Anticommutation bounds for the XYZ model on an 8-site fragment of the body-centred cubic lattice

With Pauli matrices X, Y, Z on 8 sites, H is the sum of
XᵢXⱼ + 3YᵢYⱼ − 4ZᵢZⱼ on i–j = 1–2, 1–3, 1–4, 2–5, 2–6, 2–7, 3–5, 3–7, 4–6, 4–7, 5–8, 6–8, 7–8
Bound its lowest eigenvalue E₀.

Bounds, including those on the stars' eigenvalues, are rounded outwards (lower ones down, upper ones up). Percentages come from the printed bounds.

The 39 terms alone give E₀ ≥ −13×1 − 13×3 − 13×4 = −104. If strings P anticommute in pairs, (Σ cP)² = Σ c². Split H into such groups, and add up their minima:
  X₁X₂ − 4Z₂Z₅ + 3Y₂Y₇ ≥ −√26
  3Y₁Y₂ − 4Z₂Z₆ + X₂X₇ ≥ −√26
  −4Z₁Z₂ + 3Y₂Y₅ + X₂X₆ ≥ −√26
  X₁X₃ + 3Y₃Y₅ − 4Z₃Z₇ ≥ −√26
  3Y₁Y₃ − 4Z₃Z₅ + X₃X₇ ≥ −√26
  −4Z₁Z₃ + X₃X₅ + 3Y₃Y₇ ≥ −√26
  X₁X₄ − 4Z₄Z₆ + 3Y₄Y₇ ≥ −√26
  3Y₁Y₄ + X₄X₆ − 4Z₄Z₇ ≥ −√26
  −4Z₁Z₄ + 3Y₄Y₆ + X₄X₇ ≥ −√26
  X₂X₅ + 3Y₂Y₆ − 4Z₂Z₇ ≥ −√26
  X₅X₈ + 3Y₆Y₈ − 4Z₇Z₈ ≥ −√26
  3Y₅Y₈ − 4Z₆Z₈ + X₇X₈ ≥ −√26
  −4Z₅Z₈ + X₆X₈ + 3Y₇Y₈ ≥ −√26
So E₀ ≥ −13×√26 ≥ −66.288.

Or split H into stars, each with half of each of one site's bonds. Their lowest eigenvalues are at least −6.646 for {1,3,4,5,6,8} and −8.451 for {2,7}, so E₀ ≥ −56.778.

From above, take a stabilizer state with Z₁Z₂ = Z₁Z₃ = Z₁Z₄ = Z₂Z₅ = Z₂Z₆ = Z₂Z₇ = Z₅Z₈ = +1. Then Z₃Z₅ = Z₁Z₂·Z₁Z₃·Z₂Z₅ = +1, Z₃Z₇ = Z₁Z₂·Z₁Z₃·Z₂Z₇ = +1, Z₄Z₆ = Z₁Z₂·Z₁Z₄·Z₂Z₆ = +1, Z₄Z₇ = Z₁Z₂·Z₁Z₄·Z₂Z₇ = +1, Z₆Z₈ = Z₂Z₅·Z₂Z₆·Z₅Z₈ = +1 and Z₇Z₈ = Z₂Z₅·Z₂Z₇·Z₅Z₈ = +1. The other 26 terms average 0, as each anticommutes with one of these (X₁X₂ with Z₁Z₃, Y₁Y₂ with Z₁Z₃, X₁X₃ with Z₁Z₂, Y₁Y₃ with Z₁Z₂, X₁X₄ with Z₁Z₂, Y₁Y₄ with Z₁Z₂, X₂X₅ with Z₁Z₂, Y₂Y₅ with Z₁Z₂, …). So E₀ ≤ −13×4 = −52.

Diagonalization certifies −54.07458 ≤ E₀ ≤ −54.07457. Relative to that upper bound, the groups are 23% off, the stars 5.0% and the stabilizer state 3.8%. A moment bound minimizes ⟨H⟩ requiring only ⟨O†O⟩ ≥ 0, for O in the span of 1 and:
  the 24 single Paulis (18 moments after symmetry): no gain over −104
  the 39 terms, knowing only which anticommute (Lovász): E₀ ≥ −66.288, 23% off
  the terms, with their true products (63 moments): E₀ ≥ −56.500, 4.5% off
  + all strings on a site or bond (111 moments): E₀ ≥ −54.555, 0.89% off
  + products of touching terms (394 moments, 2 s): E₀ ≥ −54.0746, <0.001% off
  + products of any two terms (776 moments, 85 s): E₀ ≥ −54.0746, <0.001% off

Uncertified means of each type of term:
term | Lovász | last relaxation | a ground state
XX | −0.196 | 0.148 | 0.148
YY | −0.588 | −0.212 | −0.212
ZZ | 0.784 | 0.918 | 0.918